Electron capture from He⁺ (n = 2) into Mn²⁴⁺ (n = 17)

An electron in ℝ³ has H = −½Δ − 25/r_A − 2/r_B in atomic units, with A and B fixed R apart. In ξ = (r_A+r_B)/R and η = (r_B−r_A)/R, the level 17uσ of MnHe²⁶⁺ has axial angular momentum m = 0, one node in ξ and 15 nodes in η, and 18vσ has one more in η (the names are those of the united atom). How close do their energies E come for 30 ≤ R ≤ 45?

Bounds are rounded outwards (lower ones down, upper ones up). Percentages and the tables' bounds on the gap come from the printed numbers.

A's n = 17 parabolic state with n₁ = 1, n₂ = 15 has E ≈ −1.081 − 2/R − 714/(25R²) − 410.6/R³, and B's n = 2 state with n₂ = 0 has E ≈ −1/2 − 25/R + 75/(2R²) − 75/(2R³). To order 1/R these uncertified curves meet at 23/(168/289) = 39.6, and with all their terms at 35.9. Their combinations have 15 + 0 = 15 or 16 nodes in η.

With E = −2p²/R², 2r_Ar_B(H−E) is the sum of X = −∂(ξ²−1)∂ + p²(ξ²−1) − 27Rξ on ξ > 1 and Y = −∂(1−η²)∂ + p²(1−η²) − 23Rη on |η| < 1. Both levels use X's second eigenvalue α, with Y's 16th or 17th β. Those never coincide, so 17uσ and 18vσ can't cross. As α + β grows with p and vanishes at a level, the level is above a trial energy exactly when α + β > 0 there. On Laguerre and Legendre series, X and Y are diagonal plus a sum of squares. Dropping the squares beyond a cut gives exact floors under α and β, and zeroing the coefficients beyond it gives ceilings.
At R = 35.5764 and p = 27.2752, 17uσ has α ≤ −853.159 and β ≤ 853.157, so α + β ≤ −0.002, and 18vσ has α ≥ −853.1599 and β ≥ 853.1607, so α + β ≥ 0.0008. In Y, 743.9(1−η²) − 818.3η crests at η = −0.55 with the value 968.9, 115.7 above 17uσ's β ≈ 853.2, so the electron has to tunnel from B to A.

At 35.5764, cuts at N Laguerre and L Legendre terms give:
N | L | 17uσ | 18vσ | apart by at least | time
4 | 38 | [−1.53, −1.17] | [−1.48, −1.12] | overlap | 40 ms
5 | 41 | [−1.198, −1.175] | [−1.177, −1.162] | overlap | 40 ms
5 | 45 | [−1.1772, −1.1755] | [−1.1767, −1.1751] | overlap | 50 ms
6 | 49 | [−1.175579, −1.175560] | [−1.175564, −1.175547] | overlap | 50 ms
7 | 53 | [−1.1755626, −1.1755622] | [−1.1755490, −1.1755486] | 0.0000132 | 50 ms
8 | 53 | [−1.1755624, −1.1755623] | [−1.1755488, −1.1755487] | 0.0000135 | 50 ms

From 30 to 45 the two trade places. The last column has each one's probability (uncertified) of being on B's side of the crest in Y's potential.
R | 17uσ | 18vσ | gap ≤ | on B
30 | [−1.297, −1.296] | [−1.211, −1.210] | 0.087 | >0.99, <0.01
35.574 | [−1.175601, −1.175600] | [−1.175565, −1.175564] | 3.7×10⁻⁵ | 0.96, 0.04
35.5755 | [−1.175575, −1.175574] | [−1.175557, −1.175556] | 1.9×10⁻⁵ | 0.84, 0.16
35.5764 | [−1.17556231, −1.17556230] | [−1.17554872, −1.17554871] | 1.36×10⁻⁵ | 0.50, 0.50
35.577 | [−1.175557, −1.175556] | [−1.175541, −1.175540] | 1.7×10⁻⁵ | 0.24, 0.76
35.579 | [−1.175546, −1.175545] | [−1.175507, −1.175506] | 4.0×10⁻⁵ | 0.03, 0.97
45 | [−1.15, −1.14] | [−1.04, −1.03] | 0.12 | <0.01, >0.99

A table says nothing between its rows, but the product RE falls as R grows, by the virial theorem. So on a stretch [x, y] the gap is at least (y × 18vσ's floor at y − x × 17uσ's ceiling at x)/y. For instance,
on [41.3, 45], (41.3×1.15 − 45×1.04)/45 ≥ 0.0154;
on [39.1, 41.3], (39.1×1.162 − 41.3×1.085)/41.3 ≥ 0.0151;
on [37.8, 39.1], (37.8×1.166 − 39.1×1.117)/39.1 ≥ 0.0102;
on [35.57658, 35.5768], (35.57658×1.1755603 − 35.5768×1.1755436)/35.5768 ≥ 9.43×10⁻⁶;
on [35.57638, 35.57658], (35.57638×1.1755625 − 35.57658×1.1755466)/35.57658 ≥ 9.29×10⁻⁶;
on [35.57618, 35.57638], (35.57618×1.1755649 − 35.57638×1.175549)/35.57638 ≥ 9.29×10⁻⁶;
on [30.5, 32.6], (30.5×1.283 − 32.6×1.192)/32.6 ≥ 0.00835;
on [30, 30.5], (30×1.296 − 30.5×1.207)/30.5 ≥ 0.0677.
45 stretches prove a gap of at least 8.00×10⁻⁶, 64 stretches (3.2 s) prove 1.25×10⁻⁵, and 108 stretches (6.0 s) prove 1.34×10⁻⁵. So the least gap is in [1.34×10⁻⁵, 1.36×10⁻⁵], which fixes it to 1.5%; its top end is 0.0027% of He⁺'s n = 2 binding energy.

The slopes of the two series differ by 23/R² − 132/R³ − 1119/R⁴ = 0.0145 at R = 35.6. With that, Landau–Zener theory (no bound) gives even odds of capture in one passage at the radial speed π(1.36×10⁻⁵)²/(2 ln 2 × 0.0145) = 2.9×10⁻⁸.